Band bottom of a tetragonal array of antidots with space group P4/nmm

A particle in the infinite continuum has H = −∇²/(4π²) + V. The cell is spanned by perpendicular vectors of lengths 1, 1 and 0.8. With centres in fractional coordinates, V = 10 in balls of radius 0.14 centred at (0, 1/4, 1/8), (0, 3/4, 7/8), (1/4, 0, 1/8), (1/4, 1/2, 1/8), (1/2, 1/4, 1/8), (1/2, 3/4, 7/8), (3/4, 0, 7/8) and (3/4, 1/2, 7/8); and V = 0 elsewhere. Bound its least energy E₀.

Bounds are rounded outwards (lower ones down, upper ones up), and each term in a sum's upper bound is rounded up. Percentage widths come from the printed numbers.

The balls fill f = 8×(4π/3)×0.14³/0.8 ≈ 0.11494 of the cell. So ⟨V⟩ ≈ 1.1494, its variance is σ² ≈ 10.173, and 0 ≤ E₀ ≤ 1.150. Wave vectors are listed in the reciprocal basis, so exp(2πi G·r) is periodic for integers G = (h, j, l), and |G|² = h² + j² + 1.5625l². The ground state is periodic, and every wave but the constant has kinetic energy t = |G|² ≥ 1. Temple's bound fails, since 1 doesn't exceed ⟨V⟩. Capping all those t at 1 lowers H to 1 + V minus the projector on the constant. So E is a lower bound if 1 + V − E is positive, with harmonic mean at least 1. At E = 0.105 that mean is 1/(0.11494/10.895 + 0.88506/0.895) ≈ 1.0006.

The Fourier coefficients are V(G) = V f F S, where F = 3(sin x − x cos x)/x³ at x = 2π|G| × radius, and S is the mean of exp(−2πi G·r) over the centres. Let w sum |V(G)|² over a set of equivalent G, so that by Parseval the w total σ². Among the first shells, it vanishes for (1, 0, 0), (1, 1, 0), (1, 1, 1), (2, 0, 0), (2, 1, 0) and (2, 0, 1). Off the constant, H ≥ t, so by the Schur complement any E below 1 with Σ w/(t − E) ≤ ⟨V⟩ − E is a lower bound. Try E = −0.746, with F and w calculated from unrounded values:

G | count | t | x | F | S | w | w/(t + 0.746) ≤
(0, 0, 1) | 2 | 1.5625 | 1.10 | 0.884 | 0.707 | 1.033 | 0.4475
(1, 0, 1) | 8 | 2.5625 | 1.41 | 0.815 | −0.354 | 0.8781 | 0.2655

The remaining 8.262, or 81% of σ², has t ≥ 6.25 and adds at most 1.1810. The total, 1.8940, is under ⟨V⟩ − E ≥ 1.8954, so E₀ ≥ −0.746, which is worse than 0.105, and even than min V.

Now keep all waves below t = Λ, and write [g] for a function's matrix in them. Schur's bound subtracts ([V²] − [V]²)/(Λ − E) from [V]. Capping the kinetic energy at Λ replaces [V] by [1/(Λ + V − E)]⁻¹ − Λ + E, since a positive g is at least [1/g]⁻¹. Either way, E is a lower bound if t plus that matrix has no eigenvalue below E.

waves | Λ | Ritz (upper) | Schur | capped | width/(⟨V⟩ − E₀) | time
1 | 1 | 1.15 | −2.12 | 0.10 | 147% | 5 ms
19 | 3.56 | 0.54 | −0.99 | 0.27 | 38% | 7 ms
47 | 6.25 | 0.54 | −0.16 | 0.34 | 28% | 10 ms
153 | 13 | 0.445 | 0.378 | 0.401 | 6.2% | 41 ms
395 | 24.25 | 0.441 | 0.408 | 0.416 | 3.5% | 0.2 s
1011 | 45 | 0.4351 | 0.4246 | 0.4257 | 1.3% | 2.9 s

So 0.4257 ≤ E₀ ≤ 0.4351. The table's percentages take ⟨V⟩ − E₀ as 0.7143. From 153 waves on, the width falls about as Λ^−1.2. The Ritz state has kinetic energy 0.28, and 1.6% of its weight in the balls, which fill 11%.

Second-order perturbation theory has Σw/t ≈ 0.6611 + 0.3427, plus at most 1.3220. Its energy, in [−1.177, 0.146], is provably too low.

At other strengths:

V scaled by | ⟨V⟩ | capped, one wave | E₀ from 395 waves
−1 | −1.149 | −9.126 | [−4.32, −4.06]
0.25 | 0.287 | 0.084 | [0.2039, 0.2079]
1 | 1.149 | 0.105 | [0.416, 0.441]
4 | 4.598 | 0.112 | [0.555, 0.637]